Certified correlations of the spin-½ XYZ chain with a field along x

Each site n ∈ ℤ has a spin Sₙ of length ½ (ħ = 1), and

H = Σₙ [SˣₙSˣₙ₊₁ + 0.75 SʸₙSʸₙ₊₁ + 0.2 SᶻₙSᶻₙ₊₁ − 1.5 Sˣₙ].

Bound the mean of O = Sˣₙ, averaged over n, in every ground state, and then other correlations.

Bounds are rounded outwards (lower ones down, upper ones up). Widths come from the printed bounds.

The spectrum of O runs from −0.5 to 0.5. A matrix-product state of bond dimension χ = 32 has energy at most U = −0.51094 per site. A ground state of H is a trial state for H + tΣₙO, so if that operator's energy is at least L(t), then t⟨O⟩ ≥ L(t) − U.

For t = 0.25, that operator is the sum of the translates of

K = 0.35 Sˣ₁Sˣ₂ + 0.3 Sˣ₂Sˣ₃ + 0.35 Sˣ₃Sˣ₄ + 0.25 Sʸ₁Sʸ₂ + 0.25 Sʸ₂Sʸ₃ + 0.25 Sʸ₃Sʸ₄ + 0.05 Sᶻ₁Sᶻ₂ + 0.1 Sᶻ₂Sᶻ₃ + 0.05 Sᶻ₃Sᶻ₄ − 0.2 Sˣ₁ − 0.425 Sˣ₂ − 0.425 Sˣ₃ − 0.2 Sˣ₄.

The lowest of the 16 levels of K is −0.4389. So ⟨O⟩ ≥ (−0.439 + 0.51094)/0.25 ≥ 0.287.

For t = −1, take

K = Sˣ₁Sˣ₂ + 0.75 Sʸ₁Sʸ₂ + 0.2 Sᶻ₁Sᶻ₂ − 1.25 Sˣ₁ − 1.25 Sˣ₂.

The lowest of the 4 levels of K is (20 − √10121)/80 ≈ −1.0075. So ⟨O⟩ ≤ (−1.008 + 0.51094)/(−1) ≤ 0.498.

Averaged over translations, any state's density matrix on S₁…S₆ has equal marginals on its first and last five spins. Minimizing the energy over all such matrices, at round values of t picked with hindsight from the optimization below, gives:

t | L(t) | ⟨O⟩
−0.2 | −0.6086 | ≤ 0.489
−0.1 | −0.5597 | ≤ 0.488
−0.05 | −0.5354 | ≤ 0.490
0.02 | −0.50190 | ≥ 0.452
0.05 | −0.4879 | ≥ 0.460
0.1 | −0.4717 | ≥ 0.392

With t optimized for each side, and shown rounded, the interval closes as follows. Each row rests on separate certificates, which are not printed. Widths are fractions of the operator's spectral range.

cluster | L(0) | best t (lower, upper) | ⟨O⟩ | width | time
S₁S₂ | −0.51251 | 0.050, −0.83 | 0.460 to 0.497 | 3.7% | 0.03 s
S₁S₂S₃ | −0.5122 | 0.050, −0.36 | 0.460 to 0.493 | 3.3% | 0.03 s
S₁…S₄ | −0.51179 | 0.050, −0.21 | 0.460 to 0.491 | 3.1% | 0.04 s
S₁…S₅ | −0.51155 | 0.050, −0.14 | 0.460 to 0.489 | 2.9% | 0.07 s
S₁…S₆ | −0.51137 | 0.049, −0.099 | 0.460 to 0.487 | 2.7% | 0.3 s

Without any U, S₁…S₆ allows −0.5 to 0.5; with U = −0.49999 (χ = 1), 0.299 to 0.5.

The same method bounds other means. The last two columns, from the density matrix that gives L(0) and from the trial state, are uncertified.

operator | spectral range | proved on S₁…S₆ | width | at L(0) | trial state
SˣₙSˣₙ₊₁ | 0.5 | 0.218 to 0.242 | 4.8% | 0.232 | 0.235
SʸₙSʸₙ₊₁ | 0.5 | −0.061 to −0.037 | 4.8% | −0.048 | −0.045
SᶻₙSᶻₙ₊₁ | 0.5 | 0.023 to 0.039 | 3.2% | 0.031 | 0.031
Sˣₙ | 1 | 0.460 to 0.487 | 2.7% | 0.476 | 0.479
SˣₙSˣₙ₊₂ | 0.5 | 0.218 to 0.239 | 4.2% | 0.230 | 0.232
SᶻₙSᶻₙ₊₂ | 0.5 | −0.031 to −0.011 | 4.0% | −0.021 | −0.017
SʸₙSʸₙ₊₂ | 0.5 | 0.022 to 0.060 | 7.6% | 0.041 | 0.033
SˣₙSˣₙ₊₃ | 0.5 | 0.217 to 0.239 | 4.4% | 0.229 | 0.230
SᶻₙSᶻₙ₊₃ | 0.5 | 0.002 to 0.035 | 6.6% | 0.019 | 0.010

These averages over n have consequences. The term SˣₙSˣₙ₊₁ has a positive mean energy, at least 0.218. The term 0.2 SᶻₙSᶻₙ₊₁ has a positive mean energy, at least 0.0046.